How much frustration a ferromagnet on the J₁–J₂–J₃ square lattice survives, J = (−1, −0.25, J₃)

Spins 1/2 sit on the infinite J₁–J₂–J₃ square lattice. Its 2D cell has one site (A), and A(1,0) is A shifted by (1,0) cells. Each cell's six bonds form three symmetry classes:
class 1, J₁ = −1: A–A(1,0), A–A(0,1) (first neighbours, making a connected net)
class 2, J₂ = −0.25: A–A(1,1), A–A(1,−1) (second neighbours, making separate nets)
class 3, J₃ > 0: A–A(2,0), A–A(0,2) (third neighbours, making separate nets)
H = Σ J Sᵢ·Sⱼ counts each bond once, with ħ = 1. Bound J₃*, the largest J₃ at which the fully polarized state is a ground state.

Bounds are rounded outwards (lower ones down, upper ones up). Gaps and percentages come from the printed bounds.

Let p₁, p₂, p₃ average the singlet projector Π = 1/4 − S·S by class. A cell's energy exceeds the polarized state's by 2p₁ + 0.5 p₂ − 2J₃p₃. Three spins obey aΠ₁₂ + bΠ₂₃ ≥ Π₁₃/(1/a + 1/b) for a, b > 0, like conductances in series. The path A–A(1,0)–A(2,0) spans a class-3 bond. Sharing each ferromagnetic coupling among that path's symmetry copies gives 1/2 to each of its two class-1 bonds. So J₃* ≥ 1/(2 × 2) = 1/4.

To test magnons of long wavelength, tilt the spins by small angles proportional to u = 0 on A, growing by 1 and 0 per cell along the axes. A bond's Π is then proportional to (Δu)², and by class Σ(Δu)² is 1, 2 × 1² = 2 and 4. So J₃* ≤ (1 + 0.25 × 2)/4 = 3/8 = 0.375.

This optimized state lies below the polarized one for J₃ over its entry, by interval arithmetic.
state | J₃* ≤
eleven unentangled spins, repeated by (5,−6) (1,1), with p₃ = 0.15 | 0.397
A search for compact bound states of two, three or four magnons found none that beats one magnon.

Spread the coefficients of 2p₁ + 0.5 p₂ − 2J₃p₃ over a cluster to make an operator W, perhaps with added terms whose weights cancel over equivalent places. If W ≥ 0, then summing its symmetry copies shows that no state lies below the polarized one, so J₃* ≥ J₃. Here are six of 50 clusters tried with tuned weights, each the best trade-off of bound and simplicity in its size range, except III, picked as a weaker contrast:
I, a tetrahedron with two of its 20 neighbours: A, A(1,0), A(−1,0), A(0,−1), A(2,0), A(−2,0)
II, a tetrahedron with four of its 20 neighbours: A, A(1,0), A(−1,0), A(0,−1), A(1,−1), A(−1,−1), A(1,1), A(−1,1)
III, a tetrahedron with four of its 21 neighbours: A, A(2,0), A(1,1), A(1,−1), A(0,1), A(0,−1), A(2,1), A(2,−1)
IV, a triangle with eight of its 20 neighbours: A, A(1,0), A(−1,0), A(0,1), A(0,−1), A(0,2), A(0,−2), A(1,1), A(1,−1), A(−1,1), A(−1,−1)
V, A with its twelve neighbours: A, A(1,0), A(−1,0), A(0,1), A(0,−1), A(1,1), A(1,−1), A(−1,1), A(−1,−1), A(2,0), A(−2,0), A(0,2), A(0,−2)
VI, a triangle with twelve of its 20 neighbours: A, A(1,0), A(−1,0), A(0,1), A(0,−1), A(0,2), A(0,−2), A(2,0), A(−2,0), A(1,1), A(1,−1), A(−1,1), A(−1,−1), A(3,0), A(−3,0)
The table has the best J₃ at which a search by Newton's method certified each, to 0.001, with the number of free weights in brackets.
cluster | sites | equal weights | tuned weights | added pair terms | added four-site terms | gap relative to 0.375 | seconds
I | 6 | 0.259 | 0.326 (3) | none free | none free | 13% | 0.3
II | 8 | 0.185 | 0.339 (9) | 0.340 (11) | 0.352 (73) | 6.1% | 1
III | 8 | 0.307 | 0.328 (1) | none free | none free | 13% | 1
IV | 11 | 0.315 | 0.357 (10) | 0.358 (12) | not run | 4.5% | 4
V | 13 | 0.339 | 0.363 (6) | 0.364 (8) | not run | 2.9% | 8
VI | 15 | 0.314 | 0.365 (15) | 0.366 (26) | not run | 2.4% | 54

At J₃ = 0.36, number the sites of V from 1 to 13 and share out these weights evenly:
Π, class 1, total 2: 0.82 over 1–2, 1–3, 1–4, 1–5; 0.7 over 2–6, 2–7, 3–8, 3–9, 4–6, 4–8, 5–7, 5–9; 0.48 over 2–10, 3–11, 4–12, 5–13
Π, class 2, total 0.5: 0.07 over 1–6, 1–7, 1–8, 1–9; 0.38 over 2–4, 2–5, 3–4, 3–5; 0.05 over 6–10, 6–12, 7–10, 7–13, 8–11, 8–12, 9–11, 9–13
Π, class 3, total −0.72: −0.28 over 1–10, 1–11, 1–12, 1–13; −0.24 over 2–3, 4–5; −0.2 over 6–7, 6–8, 7–9, 8–9
Interval Cholesky factorization proves W ≥ 0.0010 outside the polarized multiplet, where it vanishes, so J₃* ≥ 0.36. The table's 0.363 comes from a separate certificate at that J₃, with the weights tuned to seven decimals.

The best lower bound is the table's entry for VI with added pair terms, whose certificate isn't printed. So 0.366 ≤ J₃* ≤ 0.375. Cluster VI closes 93% of the distance from 0.25 to 0.375. No state tried beats the single magnon's 0.375, but the bounds leave room for one.